Proving the ground-state spin of a linear bridge between formally e_g¹ and e_g³ ions as the hopping varies

The cluster has five orbitals and six electrons, with model parameters in eV:
- ion A: orbitals z² and x²−y² at ε = 1.5, with z² raised by 0.5; U = 3, J = 0.5
- ligand L: orbital z at ε = −4; U = 4
- ion B: orbitals z² and x²−y² at ε = −2.5, with x²−y² raised by 0.5; U = 3, J = 0.5
Each atom has Σ εᵢnᵢ + U Σ nᵢ↑nᵢ↓, plus Kanamori's (U − 5J/2)nᵢnⱼ − 2J Sᵢ·Sⱼ + J(c†ᵢ↑c†ᵢ↓cⱼ↓cⱼ↑ + h.c.) for each pair of its orbitals. The hopping −t Σσ (c†ᵢσ cⱼσ + h.c.) has t = 1.2 for A(z²)–L(z) and B(z²)–L(z).

Let H(λ) be this Hamiltonian with every hopping multiplied by λ. E(S) is the finite model's lowest energy with six electrons and total spin S. Which spin is lowest at each point of 1.6 ≤ λ ≤ 2.4?

Lower bounds are rounded down, intervals where the spin is proved are rounded inwards, and those that contain a crossing outwards. Percentages come from the printed intervals.

Values on a grid prove nothing in between, but each E is a minimum of functions linear in λ, and so is concave. It therefore lies above the chord through any two lower bounds, between their points, and below the straight line ⟨H(λ)⟩ of any one trial state, whose slope is that state's hopping energy per unit λ. The lower bounds below come from verified Cholesky factorizations (the numbers of multiplets are 50 for S = 0 and 45 for S = 1; 0.07 s in all), and the lines from the lowest state at each point, rounded upwards.

λ | E(0) ≥ | line above E(0) | E(1) ≥ | line above E(1) | other spins ≥
1.6 | −4.9712 | −1.5198 − 2.157λ | −4.9479 | −1.5145 − 2.1458λ | −3.3878
2 | −5.8805 | −1.1251 − 2.3776λ | −5.8543 | −1.1067 − 2.3737λ | −3.9412
2.2 | −6.3650 | −0.94 − 2.4658λ | −6.3433 | −0.3352 − 2.7308λ | −4.2290
2.28 | −6.5636 | −0.8678 − 2.4981λ | −6.5631 | −0.2642 − 2.7626λ | −4.3458
2.4 | −6.8662 | −0.7611 − 2.5437λ | −6.8973 | −0.1621 − 2.8062λ | −4.5225

The lines above E(0) from λ = 1.6 and 2 meet at λ ≈ 1.789211, at a height of −5.3791. The nearest rival chord, under E(1), is at −5.3767 there and clears both ends too, so S = 0 on that whole interval. Between λ = 2.2 and 2.28, the chord under E(1) minus the line −0.94 − 2.4658λ above E(0) goes from 0.02146 to −0.001076, which gives S = 0 from 2.2 up to 2.276. Between λ = 2.4 and 2.28, the chord under E(0) minus the line −0.1621 − 2.8062λ above E(1) goes from 0.03078 to −0.003364, which gives S = 1 from 2.4 down to 2.292. The points were chosen one at a time, each near the middle of a long stretch that was still open. Using every interval's chords and the lines from its two ends, they decide this much:

point added | proved | share of the range left open
1.6 and 2.4 | S = 0 on (1.6, 1.682); S = 1 on (2.33, 2.4) | 81%
2 | S = 0 on (1.6, 2.113); S = 1 on (2.31, 2.4) | 25%
2.2 | S = 0 on (1.6, 2.27); S = 1 on (2.298, 2.4) | 3.5%
2.28 | S = 0 on (1.6, 2.2812); S = 1 on (2.2828, 2.4) | 0.20%

The singlet and the triplet cross somewhere in 2.2812 ≤ λ ≤ 2.2828. At λ = 2.28 their lines' slopes are −2.4981 and −2.7626, so raising λ favours the triplet.